Weighted clusters for the SU(5) Heisenberg model on the hyperhoneycomb lattice, J = (1, 0.2)

SU(5) spins, each with five colours, sit on the infinite hyperhoneycomb lattice (the three-coordinated net (10,3)-b). Its 3D cell has four sites (A1 to A4), and A2(0,1,0) is A2 shifted by (0,1,0) cells. Each cell's six bonds form two symmetry classes:
class 1, J₁ = 1: A1–A4, A2–A3 (making dimers)
class 2, J₂ = 0.2: A1–A2, A1–A2(0,1,0), A3–A4(0,0,−1), A3–A4(1,0,−1) (making chains)
H = Σ J Pᵢⱼ counts each bond once. Pᵢⱼ swaps two sites' colours. Bound the ground-state energy per site, e.

Bounds are rounded outwards (lower ones down, upper ones up), and a tiny safety margin can shift even round values. Gaps and percentages come from the printed numbers.

Let p₁, p₂ be the means of ⟨P⟩ over each class. Then e = 0.5 p₁ + 0.2 p₂. The contents of Young diagrams with at most five rows show p₁ ≥ −1 on a bond and p₂ ≥ −1 on a bond. Multiplying by 0.5 and 0.2 and summing gives e ≥ −0.7000.

Any state bounds e from above. These repeat a unit along the given cell vectors, perhaps with commuting or disjoint gates on top, so that interval arithmetic can evaluate them on the infinite lattice.
optimized unit | repeated by | e ≤
four unentangled spins | (1,0,0) (0,1,0) (0,0,1) | 10⁻⁶
two 6-site clusters | (1,0,0) (0,3,0) (0,1,−1) | −0.5291
two 6-site clusters joined by six 2-site gates | (1,0,0) (0,3,0) (0,1,−1) | −0.5345

For Anderson's cluster bound, spread one cell's total couplings, 2 for p₁ and 0.8 for p₂, over the matching terms in a cluster, to make an operator W. Averaged over its symmetry copies, ⟨W⟩ = 4e in the ground state, so e ≥ λ/4 for its lowest eigenvalue λ. The weights can be tuned, and other terms added with weights that cancel over equivalent places, since neither changes that average. These are four of 17 clusters tried with tuned weights, each the best trade-off of bound and simplicity in its size range, except III, picked as a weaker contrast:
I, a class-2 bond with one of its four neighbours: A1, A2, A3
II, a class-2 bond with its four neighbours and one further site: A1, A2, A3, A4, A1(0,−1,0), A2(0,1,0), A3(0,1,0)
III, A1 with two of its three neighbours and four further sites: A1, A2, A2(0,1,0), A1(0,1,0), A1(0,−1,0), A4(0,1,0), A4(0,−1,0)
IV, a class-2 bond with its four neighbours and two further sites: A1, A2, A3, A4, A1(0,−1,0), A2(0,1,0), A3(0,1,0), A4(0,−1,0)

The table has certified lower bounds on e, with the number of free weights in brackets. The gap is from a row's best bound to the best trial state's energy, relative to 0.6745, that state's depth below the infinite-temperature energy 0.14.
cluster | sites | bonds by class | equal weights | tuned weights | added pair terms | added three-site terms | gap | seconds
I | 3 | 1+1 | −0.7001 | none free | none free | not run | 25% | <0.1
II | 7 | 3+3 | −0.6516 | −0.6441 (4) | −0.6402 (12) | −0.6402 (30) | 16% | 0.8
III | 7 | 2+4 | −0.6776 | −0.6771 (1) | −0.6771 (2) | −0.6771 (4) | 21% | 0.5
IV | 8 | 4+3 | −0.6425 | −0.6364 (2) | −0.6317 (6) | not run | 14% | 0.6
On IV, tuned weights close 5.6% of the gap from −0.6425 and added pair terms 4.4%.

Number the sites of IV from 1 to 8. Each row's terms share its weight evenly.
for | terms | equal weight | mean in a ground state of that W | tuned weight
p₁ | 1–4, 2–3 | 1 | −0.991 | 0.9
p₁ | 5–8, 6–7 | 1 | −0.993 | 1.1
p₂ | 1–2 | 4/15 | −0.417 | 0.37
p₂ | 1–6, 2–5 | 8/15 | −0.891 | 0.43
Equal weights let p₂ be −0.891 on 1–6 but −0.417 on the equivalent 1–2. Tuning gives these two terms the weights 0.22 and 0.37, and both means become −0.706 in a mixture of the tuned W's lowest states. For the Young diagrams [2,2,2,1,1], [3,2,1,1,1], [2,2,2,2], [3,2,2,1], [3,3,1,1], W's lowest levels are −2.5454, −2.4807, −2.4433, −2.3569, −2.3318, and no other sector goes below the least of them. With these rounded weights, interval Cholesky factorization proves W ≥ −2.5454, so e ≥ −0.6364.

That optimum still tells apart operators that the lattice makes equivalent. Added terms equalize the set below, the best of up to four tried, using two of the four further free weights.
added terms | mean beforehand | weight
P on 1–3, 2–4 | −0.593 | −0.04
P on 1–7, 2–8 | −0.592 | 0.213
P on 3–5, 4–6 | −0.786 | −0.173
The four earlier weights are now 2.007, −0.007, 0.403, 0.397. With this rounding, W ≥ −2.5270, so e ≥ −0.6318, a gain of 0.0046. The table's −0.6317 comes from a separate certificate, with all six free weights tuned to seven decimals.

The best lower bound is the table's entry for IV with added pair terms, whose certificate isn't printed. So −0.6317 ≤ e ≤ −0.5345, which is 0.5345 to 0.6317 below the unentangled state's 0.
uncertified mean | optimum of cluster IV | best trial state | difference × coefficient in e
p₁ | −0.9989 | −0.9833 | 0.0078
p₂ | −0.6609 | −0.2143 | 0.0893
The last column adds up to 0.0971, which differs from cluster IV's gap of 0.0972 owing to rounding.

Retuning cluster II, without added terms, at other values of J₂ gives these bounds, beside its uncertified means:
J₂ | e ≥ | p₁ | p₂
−0.4 | −0.7504 | −0.92 | 0.73
−0.2 | −0.6137 | −0.97 | 0.63
0 | −0.5001 | −1.00 | −0.02
0.4 | −0.7951 | −0.97 | −0.77
0.6 | −0.9522 | −0.94 | −0.80
1 | −1.2842 | −0.85 | −0.86
Used as a trial state at another J₂, the original ground state has energy e + (p₂)(J₂ − 0.2), which can't be below that row's bound. Since e ≤ −0.5345, J₂ = 1 gives p₂ ≥ (−1.2842 + 0.5345)/0.8 ≥ −0.938 and J₂ = 0 gives p₂ ≤ (−0.5001 + 0.5345)/(−0.2) ≤ −0.172.